Bounds from the relative motion of a pair: 10 bosons in a 2D trap at coupling 0.6

In the 2D continuum and in oscillator units, 10 bosons have H = Σ (pᵢ² + rᵢ²)/2 + Σ 0.6/rᵢⱼ, with 45 pairs. Bound the lowest energy E.

Final and intermediate bounds are rounded outwards (lower ones down, upper ones up), with their coefficients rounded in the safe direction. Gaps come from the printed bounds.

1. Hall and Post's identity. Σ pᵢ² = ((Σ pᵢ)² + Σ (pᵢ − pⱼ)²)/10, and the same holds for positions. So H is the centre of mass, at 1, plus 1/5 of a sum over pairs of h = −∇² + r²/4 + 3/r.

2. The pair. If φu > 0 and Q = r(h − ε)(φu)/φ ≥ 0, then h ≥ ε at that angular momentum, by Barta's inequality. The polynomial u is the series solution of Q = 0, cut off and rounded down.
ε = 3.07, φ = exp(−0.165r²): Q = −ru″ − (1 − 0.66r²)u′ + (3 − 2.41r + 0.1411r³)u.
Then u = 1 + 3r gives Q ≥ 6.59r − 5.25r² + 0.141r³ + 0.423r⁴ ≥ r(r − 1.926)²(1.7703 + 0.423r), term by term.
ε = 3.293, φ = exp(−0.24r²): Q = −ru″ − (1 − 0.96r²)u′ + (3 − 2.333r + 0.0196r³)u.
Then u = 1 + 3r + 1.66r² gives Q ≥ 0.027r + 0.861r² − 0.6660r³ + 0.0588r⁴ + 0.03253r⁵ ≥ r²(r − 2.1)²(0.195 + 0.03253r), term by term.
The first polynomial gives E ≥ 1 + 9·3.07 = 28.63, and the last E ≥ 1 + 9·3.293 ≥ 30.63.

3. A tangent instead. 1/r is convex in r², so 1/r ≥ 3/(2d) − r²/(2d³) for any d > 0, which leaves a solvable oscillator. The sum of rᵢⱼ² is the particle number times the sum of squared distances from the centre of mass, so only the relative modes soften, to a frequency Ω. Here Ω² = 1 − 6/d³ and the constant is 40.5/d. Filling shells, the relative modes give at least 9Ω. At and near the optimized d:
d = 2: Ω = √(1 − 6/2³) = 0.5 and E ≥ 1 + 9·0.5 + 40.5/2 = 25.75
d = 2.5: Ω = √(1 − 6/2.5³) ≥ 0.7848 and E ≥ 1 + 9·0.7848 + 40.5/2.5 ≥ 24.26

4. A trial state. With all 10 in exp(−r²/2), the relative motion has the oscillator energy 9, half of it kinetic, and Σ⟨1/rᵢⱼ⟩ = 45·√(π/2) ≤ 56.400.

5. The upper bound. Stretching only the relative coordinates by t gives ⟨H⟩ ≤ 1 + 9/(2t²) + 9t²/2 + 33.84/t. At t = 1.64, E ≤ 35.42.

Result: 30.63 ≤ E ≤ 35.42. Relative to the trial energy's rise above the free level, 35.42 − 10 = 25.42, the gaps are 26.7% (first polynomial), 18.8% (last polynomial) and 38.0% (tangent). The pair's numerical solution, which guided each ε, would raise 30.63 to 30.86 (uncertified).

Second case. 10 bosons have H = Σ (pᵢ² + rᵢ²)/2 + Σ 1/rᵢⱼ, with 45 pairs.

1. Hall and Post's identity. Σ pᵢ² = ((Σ pᵢ)² + Σ (pᵢ − pⱼ)²)/10, and the same holds for positions. So H is the centre of mass, at 1, plus 1/5 of a sum over pairs of h = −∇² + r²/4 + 5/r.

2. The pair.
ε = 3.9, φ = exp(−0.115r²): Q = −ru″ − (1 − 0.46r²)u′ + (5 − 3.44r + 0.1971r³)u.
Then u = 1 + 5r gives Q ≥ 21.5r − 14.9r² + 0.197r³ + 0.985r⁴ ≥ r(r − 2.180)²(4.4916 + 0.985r), term by term.
ε = 4.21, φ = exp(−0.205r²): Q = −ru″ − (1 − 0.82r²)u′ + (5 − 3.39r + 0.0819r³)u.
Then u = 1 + 5r + 5.4r² gives Q ≥ 0.01r + 14.1r² − 9.37r³ + 0.409r⁴ + 0.442r⁵ ≥ r²(r − 2.37)²(2.504 + 0.442r), term by term.
ε = 4.322, φ = exp(−0.245r²): Q = −ru″ − (1 − 0.98r²)u′ + (5 − 3.342r + 0.0099r³)u.
Then u = 1 + 5r + 5.41r² + 1.69r³ gives Q ≥ 0.018r + 0.03r² + 0.9832r³ − 0.6299r⁴ + 0.05355r⁵ + 0.01673r⁶ ≥ r³(r − 2.633)²(0.14165 + 0.01673r), term by term.
The first polynomial gives E ≥ 1 + 9·3.9 = 36.1, and the last E ≥ 1 + 9·4.322 ≥ 39.89.

3. A tangent instead. Here Ω² = 1 − 10/d³ and the constant is 67.5/d. Filling shells, the relative modes give at least 9Ω. At and near the optimized d:
d = 2.3: Ω = √(1 − 10/2.3³) ≥ 0.4220 and E ≥ 1 + 9·0.4220 + 67.5/2.3 ≥ 34.14
d = 2.8: Ω = √(1 − 10/2.8³) ≥ 0.7378 and E ≥ 1 + 9·0.7378 + 67.5/2.8 ≥ 31.74

4. A trial state. As in the last case.

5. The upper bound. Stretching only the relative coordinates by t gives ⟨H⟩ ≤ 1 + 9/(2t²) + 9t²/2 + 56.4/t. At t = 1.9, E ≤ 48.18.

Result: 39.89 ≤ E ≤ 48.18. Relative to the trial energy's rise above the free level, 48.18 − 10 = 38.18, the gaps are 31.6% (first polynomial), 21.7% (last polynomial) and 36.8% (tangent). The pair's numerical solution would raise 39.89 to 39.99 (uncertified).

Third case. 10 bosons have H = Σ (pᵢ² + rᵢ²)/2 + Σ 1.4/rᵢⱼ, with 45 pairs.

1. Hall and Post's identity. Σ pᵢ² = ((Σ pᵢ)² + Σ (pᵢ − pⱼ)²)/10, and the same holds for positions. So H is the centre of mass, at 1, plus 1/5 of a sum over pairs of h = −∇² + r²/4 + 7/r.

2. The pair.
ε = 4.8, φ = exp(−0.14r²): Q = −ru″ − (1 − 0.56r²)u′ + (7 − 4.24r + 0.1716r³)u.
Then u = 1 + 7r gives Q ≥ 44.76r − 25.76r² + 0.1716r³ + 1.201r⁴ ≥ r(r − 2.627)²(6.4816 + 1.201r), term by term.
ε = 4.99, φ = exp(−0.18r²): Q = −ru″ − (1 − 0.72r²)u′ + (7 − 4.27r + 0.1204r³)u.
Then u = 1 + 7r + 11r² gives Q ≥ 0.73r + 52.1r² − 31.1r³ + 0.842r⁴ + 1.32r⁵ ≥ r²(r − 2.6)²(7.70 + 1.32r), term by term.
ε = 5.14, φ = exp(−0.225r²): Q = −ru″ − (1 − 0.9r²)u′ + (7 − 4.24r + 0.0475r³)u.
Then u = 1 + 7r + 11r² + 5.9r³ gives Q ≥ 0.76r + 0.52r² + 14.5r³ − 8.76r⁴ + 0.522r⁵ + 0.280r⁶ ≥ r³(r − 2.67)²(2.017 + 0.280r), term by term.
ε = 5.189, φ = exp(−0.245r²): Q = −ru″ − (1 − 0.98r²)u′ + (7 − 4.209r + 0.0099r³)u.
Then u = 1 + 7r + 11.19r² + 6.191r³ + 1.136r⁴ gives Q ≥ 0.031r + 0.008r² + 0.00459r³ + 0.16492r⁴ − 0.21753r⁵ + 0.061290r⁶ + 0.011246r⁷ ≥ r⁴(r − 1.31)²(0.09075 + 0.011246r), term by term.
The first polynomial gives E ≥ 1 + 9·4.8 = 44.2, and the last E ≥ 1 + 9·5.189 ≥ 47.70.

3. A tangent instead. Here Ω² = 1 − 14/d³ and the constant is 94.5/d. Filling shells, the relative modes give at least 9Ω. At and near the optimized d:
d = 2.5: Ω = √(1 − 14/2.5³) ≥ 0.3224 and E ≥ 1 + 9·0.3224 + 94.5/2.5 ≥ 41.70
d = 3.1: Ω = √(1 − 14/3.1³) ≥ 0.7280 and E ≥ 1 + 9·0.7280 + 94.5/3.1 ≥ 38.03

4. A trial state. As in the last case.

5. The upper bound. Stretching only the relative coordinates by t gives ⟨H⟩ ≤ 1 + 9/(2t²) + 9t²/2 + 78.96/t. At t = 2.1, E ≤ 59.47.

Result: 47.70 ≤ E ≤ 59.47. Relative to the trial energy's rise above the free level, 59.47 − 10 = 49.47, the gaps are 30.9% (first polynomial), 23.8% (last polynomial) and 35.9% (tangent). The pair's numerical solution would raise 47.70 to 47.90 (uncertified).